Positive kernels for the spin-½ chain with XX couplings 1/r² and short-range XX bonds

Each site n ∈ ℤ has a spin Sₙ of length ½ (ħ = 1), and

H = Σₙ Σᵣ J(r) (SˣₙSˣₙ₊ᵣ + SʸₙSʸₙ₊ᵣ) + Σₙ [0.5 (SˣₙSˣₙ₊₁ + SʸₙSʸₙ₊₁)],

with J(r) = 1/r² for every r ≥ 1. Bound the ground-state energy per site, e, with no cut-off on the range.

Bounds are rounded outwards (lower ones down, upper ones up), and each term of a lower bound, such as the self-energy, is rounded down. Gaps and percentages come from the printed numbers.

For a block of ℓ adjacent spins with total spin T, let Q(ℓ) = (Tˣ)² + (Tʸ)² ≥ 0. Summed over positions, it holds each pair at distance r < ℓ with weight 2(ℓ − r), and each [(Sˣₙ)² + (Sʸₙ)²] with weight ℓ. Since J = 1, 1/4, 1/9, 1/16, 1/25, 1/36, … is convex, the numbers a(ℓ) = [J(ℓ − 1) − 2J(ℓ) + J(ℓ + 1)]/2 are positive: a(4) = 47/3600, a(5) = 37/7200, a(6) ≈ 0.00243, a(7) ≈ 0.00129, …. Per site, the sum of a(ℓ)Q(ℓ) over ℓ ≥ 4 is ½G(0) [(Sˣₙ)² + (Sʸₙ)²] + Σᵣ G(r) [SˣₙSˣₙ₊ᵣ + SʸₙSʸₙ₊ᵣ], where G equals J for r ≥ 3 and continues inwards along a straight line, G(2) = 23/144, G(1) = 5/24 and G(0) = 37/144. G is called a positive kernel because this operator is nonnegative. Odd blocks have half-integer spin and Q ≥ 1/2, so it is even at least (1/2)[a(5) + a(7) + …] ≥ 0.0036.

Taking that operator out of H leaves J − G = 19/24 at r = 1 and 13/144 at r = 2, the short-range terms, and the self-energy −(37/288) [(Sˣₙ)² + (Sʸₙ)²] = −37/576. Apart from that constant, this is the sum of the translates of

K = (31/48) (Sˣ₁Sˣ₂ + Sʸ₁Sʸ₂ + Sˣ₂Sˣ₃ + Sʸ₂Sʸ₃) + (13/144) (Sˣ₁Sˣ₃ + Sʸ₁Sʸ₃),

and so at least K's lowest level per site. The sectors of K begin at −0.4347 for total Sᶻ = ±½ (3 states) and 0 for ±3/2 (1). So e ≥ −0.4347 − 0.0643 + 0.0036 = −0.4954.

A matrix-product state of bond dimension 24, with blocks of over 49 spins bounded piecewise by Cauchy–Schwarz, gives e ≤ −0.441. It has ⟨Q(4)⟩ = 0.52, ⟨Q(5)⟩ = 0.69, ⟨Q(6)⟩ = 0.65, ⟨Q(7)⟩ = 0.79 and ⟨Q(12)⟩ = 0.98. Its Σ a(ℓ)[⟨Q(ℓ)⟩ − min Q(ℓ)] over 4 ≤ ℓ ≤ 49 is 0.0115, which is 21% of the gap from −0.441 down to −0.4954.

Using only blocks with ℓ ≥ 6 gives G(0), …, G(4) ≈ 0.1011, 0.0889, 0.0767, 0.0644, 0.0522, so J − G ≈ 0.9111, 0.1733, 0.0467, 0.0103. Sharing each remaining term unevenly among its copies on five spins gives

K = 0.3 (Sˣ₁Sˣ₂ + Sʸ₁Sʸ₂) + 0.40555 (Sˣ₂Sˣ₃ + Sʸ₂Sʸ₃) + 0.40555 (Sˣ₃Sˣ₄ + Sʸ₃Sʸ₄) + 0.3 (Sˣ₄Sˣ₅ + Sʸ₄Sʸ₅) + 0.1 (Sˣ₁Sˣ₃ + Sʸ₁Sʸ₃) − 0.0267 (Sˣ₂Sˣ₄ + Sʸ₂Sʸ₄) + 0.1 (Sˣ₃Sˣ₅ + Sʸ₃Sʸ₅) + 0.02335 (Sˣ₁Sˣ₄ + Sʸ₁Sʸ₄) + 0.02335 (Sˣ₂Sˣ₅ + Sʸ₂Sʸ₅) + 0.0103 (Sˣ₁Sˣ₅ + Sʸ₁Sʸ₅).

The sectors of K begin at −0.4421 for total Sᶻ = ±½, −0.310 for ±3/2 and 0 for ±5/2. So e ≥ −0.4421 − 0.0253 (self-energy) + 0.0011 (odd blocks) − 0.0001 (rounding of the couplings) = −0.4664.

Below, couplings that fit in a cluster are bounded by minimizing over density matrices with equal left and right marginals. The longer ones are each set to their least value, −0.5 J(r), or absorbed in a kernel that equals J at those distances. It is the straight line, or an optimized one that may hold any squares of weighted sums of 25 adjacent spins and reweight the odd blocks. A gap is the distance to −0.441 as a fraction of |e| ≈ 0.441.

spins | ΣJ beyond the cluster | bond by bond | gap | straight line | gap | optimized | gap | its time
3 | 0.39 | −0.669 | 52% | −0.4953 | 12% | −0.494 | 12% | 0.1 s
4 | 0.28 | −0.653 | 48% | −0.494 | 12% | −0.494 | 12% | 0.2 s
5 | 0.22 | −0.569 | 29% | −0.466 | 5.7% | −0.465 | 5.4% | 0.2 s
6 | 0.18 | −0.563 | 28% | −0.465 | 5.4% | −0.465 | 5.4% | 0.3 s
7 | 0.15 | −0.529 | 20% | −0.456 | 3.4% | −0.455 | 3.2% | 0.4 s
8 | 0.13 | −0.525 | 19% | −0.455 | 3.2% | −0.455 | 3.2% | 2 s

Altogether −0.455 ≤ e ≤ −0.441. The lower bound comes from the table's optimized entry for eight spins, by a separate certificate that is not printed. On eight spins the optimized kernel leaves a gap of 0.014, 6.0 times smaller than the 0.084 from bounding far bonds one by one. The kernels there, and the uncertified means of SˣₙSˣₙ₊ᵣ + SʸₙSʸₙ₊ᵣ, are:

r | J | straight-line G | optimized G | mean with the optimized G | in the trial state
0 | – | 0.042 | 0.041 | – | –
1 | 1.0 | 0.039 | 0.038 | −0.325 | −0.317
2 | 0.25 | 0.035 | 0.035 | 0.193 | 0.182
3 | 0.11 | 0.032 | 0.032 | −0.179 | −0.152
4 | 0.063 | 0.029 | 0.029 | 0.161 | 0.125
5 | 0.040 | 0.025 | 0.026 | −0.179 | −0.112
6 | 0.028 | 0.022 | 0.023 | 0.193 | 0.099
7 | 0.020 | 0.019 | 0.019 | −0.325 | −0.092